Barta bounds for the 4fφ level of CH⁶⁺ at R = 1

An electron in ℝ³ has H = −½Δ − 6/r_A − 1/r_B in atomic units, with A and B fixed 1 apart. With ξ = r_A+r_B and η = r_B−r_A, 4fφ is ρ³e^(3iφ)f(ξ)g(η), in cylindrical ρ and φ, where f has no node and g has no node. We enclose its energy E without any integral.

Bounds are rounded outwards (lower ones down, upper ones up). Gaps come from the printed bounds.

The atomic ψ = ρ³e^(3iφ)exp(−(3/2)r_A) has Hψ/ψ = −9/8 − 1/r_B, which has no floor. With both cusps, ρ³e^(3iφ)exp(−(3/2)r_A − (1/4)r_B) has Hψ/ψ = −37/32 − (3/8)cos θ, where AB subtends θ at the electron, so −49/32 ≤ E ≤ −25/32.

For E = −2p², 2r_Ar_B(H−E) acts on fg as the sum of
X = −(ξ²−1)∂² − 8ξ∂ + p²(ξ²−1) − 7ξ and Y = −(1−η²)∂² + 8η∂ + p²(1−η²) − 5η.
X's lowest eigenvalue α and Y's lowest β grow with p and cancel at 4fφ, so α + β ≥ 0 at some p proves E ≥ −2p². By Barta's inequality they lie within the ranges of Xf/f and Yg/g for positive trial functions.

From below, take p = 0.87, t = (ξ−1)/(ξ+1) in [0,1), and f = (ξ+1)^(0.03) e^(−0.87ξ)h(t). Then Xf/f has the term (1.74×4.03 − 7)ξ ≥ 0.0122, and the rest is −0.1722 − 0.0909t − [t(1−t)²h″ + (4 − 5.42t − 2.06t²)h′]/h. Put h = exp(∫v dt) with v = 0.01. That makes the rest
−0.2122 − 0.0368t + 0.0208t² − 0.0001t³,
whose turning and end values are −0.2122 at t = 0, −0.2285 at 0.89 and −0.2283 at 1. Adding the ξ term's 0.0122, α ≥ −0.217.
Put g = exp(∫v dη) with v = 0.63 + 0.04η. Then Yg/g = 0.7569 − 5η − 0.7569η² − (1−η²)(0.4369 + 0.0504η + 0.0016η²) + 8η(0.63 + 0.04η)
= 0.32 − 0.0104η − 0.0016η² + 0.0504η³ + 0.0016η⁴,
whose turning and end values are 0.2800 at η = −1, 0.3217 at −0.25, 0.3181 at 0.27 and 0.3600 at 1. So β ≥ 0.280, α + β ≥ 0.063, and E ≥ −2(0.87)² ≥ −1.514. Here and below, coefficients are shown rounded, but each step and value uses the exact ones.

From above, take p = 0.863, and f = (ξ+1)^(0.05) e^(−0.863ξ)h(t). Then Xf/f has the term (1.726×4.05 − 7)ξ ≤ −0.0097, and the rest is −0.2863 − 0.1525t − [t(1−t)²h″ + (4 − 5.352t − 2.1t²)h′]/h. Put h = exp(∫v dt) with v = 0.02. That makes the rest
−0.3663 − 0.0459t + 0.0428t² − 0.0004t³,
whose turning and end values are −0.3663 at t = 0, −0.3786 at 0.54 and −0.3698 at 1. Adding the ξ term's −0.0097, α ≤ −0.376.
Put g = exp(∫v dη) with v = 0.63 + 0.03η. Then Yg/g = 0.7448 − 5η − 0.7448η² − (1−η²)(0.4269 + 0.0378η + 0.0009η²) + 8η(0.63 + 0.03η)
= 0.3179 + 0.0022η − 0.0788η² + 0.0378η³ + 0.0009η⁴,
whose turning and end values are 0.2000 at η = −1, 0.3179 at 0.01 and 0.2800 at 1. So β ≤ 0.318, α + β ≤ −0.058, and E ≤ −2(0.863)² ≤ −1.489.

At p = 0.87, α's floor −0.217 becomes −0.251 without the coefficient 0.01. At p = 0.87, β's floor 0.280 becomes −4.68 without the coefficient 0.63 and −0.04 without the coefficient 0.04. Without (ξ+1)^(0.03), Xf/f would fall like −0.04ξ and give no bound.

Tuning p and the polynomials in the two exponents, of the listed degrees in t and η, gives these bounds on E. It starts from a fit to the finite-difference results below. The slack is how far the floors lie under α and β at the true p.
degrees | lower | upper | gap/(−E) | slack under α, β | time
0, 0 | −2.41 | −1.01 | 93% | 0.05, 5 | 3 ms
0, 1 | −1.532 | −1.486 | 3.1% | 0.05, 0.3 | 20 ms
1, 2 | −1.5005 | −1.4987 | 0.12% | 0.0004, 0.005 | 50 ms
1, 3 | −1.49997 | −1.49910 | 0.058% | 0.0004, 0.0004 | 50 ms
2, 4 | −1.4998957 | −1.4998898 | 0.00039% | 2×10⁻⁵, 2×10⁻⁶ | 60 ms
3, 6 | −1.49989316 | −1.49989309 | 4.7×10⁻⁶% | <10⁻⁶, <10⁻⁶ | 70 ms

Finite differences, uncertified, give E ≈ −1.49989 and α = −β ≈ −0.3143. At degree 2, the best Yg/g touches its floor at −1.00 (weight 0.09) and 0.24 (weight 0.91), the weights being the Lagrange multipliers of the search for the highest floor. As a distribution these have ⟨η⟩ = 0.13 and ⟨η²⟩ = 0.14, against the true 0.14 and 0.13.